Be³⁺ in a spherical cavity with a screening cloud: hypervirial bounds

In atomic units, H = −½∇² − 4/r + 12 − 16r² acts in the 3D continuum region r < 0.5, with ψ = 0 at r = 0.5. The terms after the first two are the potential of a uniform cloud of charge −4 that fills the ball. Use moments of the density to locate E, the lowest level with ℓ = 1, and its force on the wall at r = R = 0.5, meaning −∂E/∂R at fixed potential. Levels are counted within that sector.

Bounds, including intermediate ones, are rounded outwards (lower ones down, upper ones up). Gaps come from the printed numbers.

With r = ½x and e = ½E, u = r × (radial function) obeys −u″ + Qu = eu, where Q = 2/x² − 4/x + 6 − 2x². Let ∫u² dx = 1 and w = u′(1)². For g(0) = 0, the commutator with g∂ + ∂g gives ⟨Dg⟩ = g(1)w, where Dg = ½g‴ + 2(e − Q)g′ − Q′g. So
  g = x: w = 2e + 4⟨1/x⟩ − 12 + 8⟨x²⟩
  g = x²: w = 4e⟨x⟩ − 4⟨1/x⟩ + 12 − 24⟨x⟩ + 12⟨x³⟩
  g = x³: w = 6e⟨x²⟩ − 5 + 20⟨x⟩ − 36⟨x²⟩ + 16⟨x⁴⟩
  g = x⁴: w = 8e⟨x³⟩ + 28⟨x²⟩ − 48⟨x³⟩ + 20⟨x⁵⟩
  g = x⁵: w = 10e⟨x⁴⟩ + 14⟨x²⟩ + 36⟨x³⟩ − 60⟨x⁴⟩ + 24⟨x⁶⟩
  g = x⁶: w = 12e⟨x⁵⟩ + 40⟨x³⟩ + 44⟨x⁴⟩ − 72⟨x⁵⟩ + 28⟨x⁷⟩
  g = x⁷: w = 14e⟨x⁶⟩ + 81⟨x⁴⟩ + 52⟨x⁵⟩ − 84⟨x⁶⟩ + 32⟨x⁸⟩
  g = x⁸: w = 16e⟨x⁷⟩ + 140⟨x⁵⟩ + 60⟨x⁶⟩ − 96⟨x⁷⟩ + 36⟨x⁹⟩
If Dg > 0 inside and g(1) ≤ 0, the two sides have opposite signs, so no level has that e. Dg is linear in e, so checking two energies excludes all between. The windows below are placed knowing the levels, from local-energy bounds.

The terms 12 − 16r² are at least 8. Removing the wall at r = 0.5 lowers every level, to the Coulomb level n = 1 + 1 = 2, so E ≥ −4²/(2·2²) + 8 = 6.000. The search therefore starts at e = 3.

g = x − 3x² + 2x³ has g(1) = 0 and
  x·Dg = e(2x − 12x² + 12x³) + 16 − 58x + 112x² − 64x³ − 36x⁴ + 32x⁵.
At e = 3 that is 16 − 52x + 76x² − 28x³ − 36x⁴ + 32x⁵, whose coefficients of x^j(1 − x)^(5 − j) are 16, 28, 28, 48, 8, 8.
At e = 10 that is 16 − 38x − 8x² + 56x³ − 36x⁴ + 32x⁵, which stays above 0.21 on 0 < x < 1, coming closest near x = 0.58.
This excludes 3 ≤ e ≤ 10.

g = x − 11x⁴ + 16x⁵ − 6x⁶ has g(1) = 0 and
  x·Dg = e(2x − 88x⁴ + 160x⁵ − 72x⁶) + 4 − 12x − 76x³ + 864x⁴ − 1224x⁵ + 212x⁶ + 384x⁷ − 168x⁸.
At e = 10 that is 4 + 8x − 76x³ − 16x⁴ + 376x⁵ − 508x⁶ + 384x⁷ − 168x⁸, whose coefficients of x^j(1 − x)^(8 − j) are 4, 40, 168, 316, 164, 56, 44, 140, 4.
At e = 13 that is 4 + 14x − 76x³ − 280x⁴ + 856x⁵ − 724x⁶ + 384x⁷ − 168x⁸, which stays above 0.34 on 0 < x < 1, coming closest near x = 0.62.
This excludes 10 ≤ e ≤ 13.

g = x + x² − 49x³ + 566x⁵ − 1222x⁶ + 978x⁷ − 275x⁸ has g(1) = 0 and
  x·Dg = e(2x + 4x² − 294x³ + 5660x⁵ − 14664x⁶ + 13692x⁷ − 4400x⁸) + 245x − 1004x² + 9696x³ − 28492x⁴ − 9294x⁵ + 100340x⁶ − 85068x⁷ − 7816x⁸ + 31296x⁹ − 9900x¹⁰.
At e = 27 that is 299x − 896x² + 1758x³ − 28492x⁴ + 143526x⁵ − 295588x⁶ + 284616x⁷ − 126616x⁸ + 31296x⁹ − 9900x¹⁰, which stays above 2.9x on 0 < x < 1, coming closest near x = 1.
At e = 35 that is 315x − 864x² − 594x³ − 28492x⁴ + 188806x⁵ − 412900x⁶ + 394152x⁷ − 161816x⁸ + 31296x⁹ − 9900x¹⁰, which stays above 2.3x on 0 < x < 1, coming closest near x = 0.79.
This excludes 27 ≤ e ≤ 35.

Local-energy bounds show that the lowest level is the only one between e = 13 and 27, with the next Δ ≈ 37.6 higher. For each degree of g, linear programs extend chains of excluded windows inwards from those two values until the steps become small, each aimed part of the way to the known level and checked exactly. On what is left, any g with g(1) = 1 puts w between the extremes of Dg.
degree | new windows | e ≥ | e ≤ | gap/Δ | w ≥ | w ≤ | seconds
4 | 0 | 13 | 27 | 0.37 | 24 | 54 | 0.07
6 | 3 | 15 | 27 | 0.32 | 28 | 54 | 0.1
8 | 16 | 17.71 | 18.25 | 0.014 | 33.9 | 35.1 | 0.4
10 | 16 | 17.891 | 17.911 | 5.3e-4 | 34.351 | 34.389 | 0.5
12 | 26 | 17.90177 | 17.90221 | 1.2e-5 | 34.37142 | 34.37242 | 1
The best of these give 35.80354 ≤ E ≤ 35.80442, and the force w/(2R³) = w/0.25 lies between 137.4856 and 137.4897.

The eigenfunction has e ≈ 17.90, ⟨1/x⟩ ≈ 1.932, ⟨x⟩ ≈ 0.5736 and ⟨x²⟩ ≈ 0.3549 (uncertified), so the first relation reads w ≈ 35.80 + 7.73 − 12.00 + 2.84 ≈ 34.4.